Two electrons in a tilted lattice of three wells, in one dimension

Two electrons (ħ = m = 1) move in the continuum between hard walls at x = ±6, in the potential v(x) = −cos(πx/2) + 0.2x. They have the softened Coulomb repulsion w(r) = 0.5/√(r² + 0.0625). E is the lowest singlet, and E′ the lowest triplet.

Bounds, including those on w, one-electron levels and Onsager's cost, are rounded outwards (lower ones down, upper ones up). Gaps come from the printed numbers.

The lowest one-electron levels are:
orbital | free wavenumber | energy to first order in v | certified at least
1 | (1/12)π | 0.034 + 0 | −1.093
2 | (1/6)π | 0.137 + 0 | −0.320
3 | (1/4)π | 0.308 − 0.500 | 0.238
4 | (1/3)π | 0.548 + 0 | 0.487
5 | (5/12)π | 0.857 + 0 | 0.856
6 | (1/2)π | 1.234 + 0 | 1.441
7 | (7/12)π | 1.679 + 0 | 1.758
8 | (2/3)π | 2.193 + 0 | 2.266
Dropping w gives E ≥ −2 × 1.093 = −2.186, and w ≥ w(12) ≥ 0.041 raises that to −2.145.

Onsager: w is positive definite, so the two electrons with countercharges 0.6 and 0.5 at −4.5 and −3.25 have energy ≥ 0, self-terms included. In place of their repulsion, v gains 0.6w(|x + 4.5|) + 0.5w(|x + 3.25|), at a cost of ½(2 + 0.6² + 0.5²)w(0) + 0.3w(1.25) ≤ 2.728. The new levels give E ≥ −2 × 0.170 − 2.728 = −3.068, worse than dropping w.

A preliminary trial state gives E ≤ −1.32. Bazley's inequality w ≥ P[P(w + c)⁻¹P]⁻¹P − c holds for any projection P and shift c > 0. If P keeps the orbital products with energy under the cutoff −1.32 + c, all others stay at or above −1.32, and a finite matrix gives the bound. For the orbitals (1,1) alone, ⟨w⟩ ≈ 0.943 would become 1/0.6728 − 0.7 ≈ 0.786 at c = 0.7. The cutoff −0.62 keeps (1,1), (1,2), (1,3) and (2,2), where 1/(w + 0.7) ≈ [[0.673, −0.019, 0.024, −0.001], [−0.019, 1.195, 0.050, 0.016], [0.024, 0.050, 0.721, 0.001], [−0.001, 0.016, 0.001, 0.698]]. From unrounded entries and orbital energies, H becomes [[−1.395, 0.026, −0.051, 0.002], [0.026, −1.272, −0.059, −0.019], [−0.051, −0.059, −0.161, −0.001], [0.002, −0.019, −0.001, 0.094]], which gives −1.402. The best trial state's main configurations in the first eight orbitals have these uncertified weights.
orbitals | energy | in that matrix's lowest state | in the best trial state
(1,1) | −2 × 1.093 = −2.186 | 0.9667 | 0.7667
(1,2) | −1.093 − 0.320 = −1.413 | 0.0323 | 0.2154
(3,3) | 2 × 0.238 = 0.476 | left out | 0.0070
(1,6) | −1.093 + 1.441 = 0.348 | left out | 0.0034
(1,5) | −1.093 + 0.856 = −0.237 | left out | 0.0016
(1,7) | −1.093 + 1.758 = 0.665 | left out | 0.0015
(1,8) | −1.093 + 2.266 = 1.173 | left out | 0.0010
all others | – | 0.0010 | 0.0034

Rayleigh–Ritz gives upper bounds, and gaps are relative to w's effect, 0.861.
c | cutoff | states | lower | upper | gap | time
0.7 | −0.62 | 4 | −1.41 | −1.29 | 14% | 20 ms
2 | 0.68 | 12 | −1.346 | −1.311 | 4.1% | 20 ms
5 | 3.68 | 40 | −1.331 | −1.319 | 1.4% | 30 ms
10 | 8.68 | 98 | −1.3266 | −1.3237 | 0.34% | 30 ms
30 | 28.68 | 325 | −1.32545 | −1.32521 | 0.028% | 0.096 s
At the fixed cutoff 8.68, c = 0.5 gives −1.3456, c = 5 gives −1.3289, c = 10 gives −1.3266 and c = 11 gives only the omitted states' 8.68 − 11 = −2.32. Altogether −1.32545 ≤ E ≤ −1.32521.

The same method encloses the other state.
state | bound without w | main orbitals and weight | lower | upper | minus E
lowest triplet | −1.413 | (1,2), over 99% | −1.276269 | −1.276257 | [0.048941, 0.049193]

Other repulsions give:
w | E | E′ − E
0.05/√(r² + 0.0625) | [−2.09064, −2.09062] | [0.69254, 0.69257]
0.125/√(r² + 0.0625) | [−1.95282, −1.95278] | [0.57521, 0.57526]
0.25/√(r² + 0.0625) | [−1.73043, −1.73032] | [0.38673, 0.38685]
0.75/√(r² + 0.0625) | [−1.21193, −1.21192] | [0.00226, 0.00228]